Nine spin-½ electrons on Haldane's sphere at 2l = 7 with Coulomb repulsion, total spin 1/2

N = 9 spin-½ electrons share the 8 orbitals of one Landau level on a sphere, a finite shell with l = 7/2. That is one flux quantum below the value 2l = N − 1 of the ferromagnetic ν = 1 state. With n_m the number of pairs of angular momentum 2l − m (spin triplets for odd m, singlets otherwise), and Haldane's pseudopotentials V_m as coefficients,
H = 1.0012 n₀ + 0.5178 n₁ + 0.4028 n₂ + 0.3491 n₃ + 0.3187 n₄ + 0.3005 n₅ + 0.29 n₆ + 0.2851 n₇.
These are the rounded values for 1/r (in units of e²/εℓ) in the n = 0 Landau level, with r the chord in magnetic lengths ℓ and radius √(7/2). There is no neutralizing background. Bound the lowest energy E with total spin S = 1/2.

Bounds are rounded outwards (lower ones down, upper ones up), and the certificate's constant down. Gaps come from the printed numbers, and the shares of the excess are rounded to sum to 100%.

The 8 numbers n_m ≥ 0 sum to 36, of which S(S + 1)/2 + 3N(N − 2)/8 = 24 are triplets. Spread evenly over the pair states they give 17.512, the mean energy of all 2,352 states with S = S_z = 1/2. The best S = 1/2 vector in 313 occupation states (30 ms) gives E ≤ 15.797. Gaps to the upper bound are given as shares of the 1.715 gained below that mean.

Minimizing ⟨H⟩ over mean n_m, under conditions that every state obeys, bounds E from below. The rank-k density multipole has the square G_k = 9 + 2 Σ R_k(m) n_m ≥ 0, where the 6j symbol in R_k(m) = 8(−1)^m{7/2 7/2 7−m; 7/2 7/2 k} makes it a polynomial in x = (7 − m)(8 − m)/31.5 − 1: R₁ = x, R₂ = (63 x² + 2 x − 21)/40. The spin density gives G′_k = 27 + 2 (Σ_triplet − 3 Σ_singlet) R_k n_m ≥ 0. The seven holes form h_m = n_m − (1/8) w_m ≥ 0 pairs in a channel of w_m states, so n₀ ≥ 15/8, n₁ ≥ 39/8, n₂ ≥ 11/8 and so on.
With G₁ alone, the minimum 14.379 has n₁ = 609/88, n₂ = 12 and n₃ ≈ 17.08, where R₁ ≈ 0.333, −0.048, −0.365 and G₁ = 0.
With G₁ and G₂ alone, the minimum 15.035 has n₁ ≈ 13.59, n₂ = 12, n₃ = 135/44 and n₇ = 411/56, where R₂ ≈ −0.333, −0.524, −0.333, 1.000 and G₁ = G₂ = 0.
With G₁, …, G₃ alone, the minimum 15.256 has n₀ ≈ 0.0483, n₁ ≈ 18.96, n₃ = 31/22, n₄ ≈ 11.95 and n₅ = 349/96, where R₃ ≈ 0.212, −0.515, 0.437, 0.403, −0.048 and G₁ = G₂ = G₃ = 0.
With G₁, …, G₄ alone, the minimum 15.517 has n₀ ≈ 1.04, n₁ ≈ 15.43, n₂ ≈ 2.17, n₃ ≈ 5.77, n₄ ≈ 8.79 and n₇ = 269/96, where R₄ ≈ 0.071, −0.333, 0.446, 0.111, −0.437, 1.000 and G₁ = G₂ = G₃ = G₄ = 0.
Each row gives the bound, and the multipole that its minimum violates most (relative to its constant term), both from unrounded n_m.
conditions | E ≥ | gap | worst multipole | time
G_k, k ≤ 1 | 14.379 | 83% | G₂ = −20 | <1 ms
G_k, k ≤ 2 | 15.035 | 44% | G₃ = −17 | 1 ms
G_k, k ≤ 3 | 15.256 | 32% | G₄ = −16 | 1 ms
G_k, k ≤ 4 | 15.517 | 16% | G₅ = −4.2 | 1 ms
G_k, k ≤ 5 | 15.528 | 16% | G′₂ = −4.6 | 1 ms
all G_k, G′_k | 15.529 | 16% | all ≥ 0 | 3 ms
+ holes | 15.719 | 4.5% | all ≥ 0 | 4 ms
Onsager's choice, subtracting the potential's own multipole expansion, gives 15.522 (gap 16%).

A rounded certificate for the full linear program subtracts
0.1357 G₁ + 0.0518 G₂ + 0.0107 G₃ + 0.0005 G′₄ + 0.2656 h₀ + 0.003 h₆ + 0.0015 (triplets − 24)
from H, leaving the constant −1.26218 and pair energies ≥ 0.47160. So E ≥ 36·0.47160 − 1.26218 ≥ 15.715. The best trial state's excess of 0.082 over that sits, by unrounded values, in G₂ (50%), G₃ (21%), G′₄ (8%), G₁ (8%) and h₆ (6%), with the other 7% in smaller terms. The unrounded certificate, which isn't printed, proves the stronger 15.719.

For cubic O, O†O + OO† has no three-body part, so it constrains the n_m too. Its positivity for O = a†a†a† (T1: 16 blocks up to 3×3, 40 ms) gives 15.767 (gap 1.7%). Adding O = a†a†a (T2: 21 blocks up to 8×8, 80 ms) gives 15.781 (gap 0.93%). In all, 15.781 ≤ E ≤ 15.797, with the lower bound from the run with T2, whose own certificate isn't printed.

The mean n_m at each optimum, and the structure factor from all the unrounded n_m (uncertified):
m | x | spread evenly | linear program | + T1, T2 | best trial
0 | 0.78 | 5.00 | 1.88 | 1.88 | 1.88
1 | 0.33 | 11.14 | 11.48 | 13.00 | 13.16
2 | −0.05 | 3.67 | 8.14 | 4.24 | 4.06
3 | −0.37 | 7.71 | 5.26 | 7.19 | 7.13
4 | −0.62 | 2.33 | 1.61 | 3.93 | 3.98
5 | −0.81 | 4.29 | 5.95 | 3.17 | 3.16
6 | −0.94 | 1.00 | 0.38 | 1.95 | 2.08
7 | −1.00 | 0.86 | 1.31 | 0.64 | 0.56
G_k/9 for k = 1, …, 7, linear program: 0, 0, 0, 0.84, 1.22, 0.78, 0.17.
+ T1, T2: 0.00, 0.07, 0.20, 0.35, 0.47, 0.72, 0.95.
Best trial: 0.01, 0.09, 0.18, 0.31, 0.48, 0.70, 0.99.

The same conditions, spin by spin:
S | E ≥ | E ≤
1/2 | 15.781 | 15.797
3/2 | 15.776 | 15.818
5/2 | 15.774 | 15.859
7/2 | 15.804 | 15.938
The ground state must have S = 1/2, 3/2 or 5/2. A Zeeman term −B S_z forces S = 7/2 when B > 0.164, and can't when 0 ≤ B < 0.002.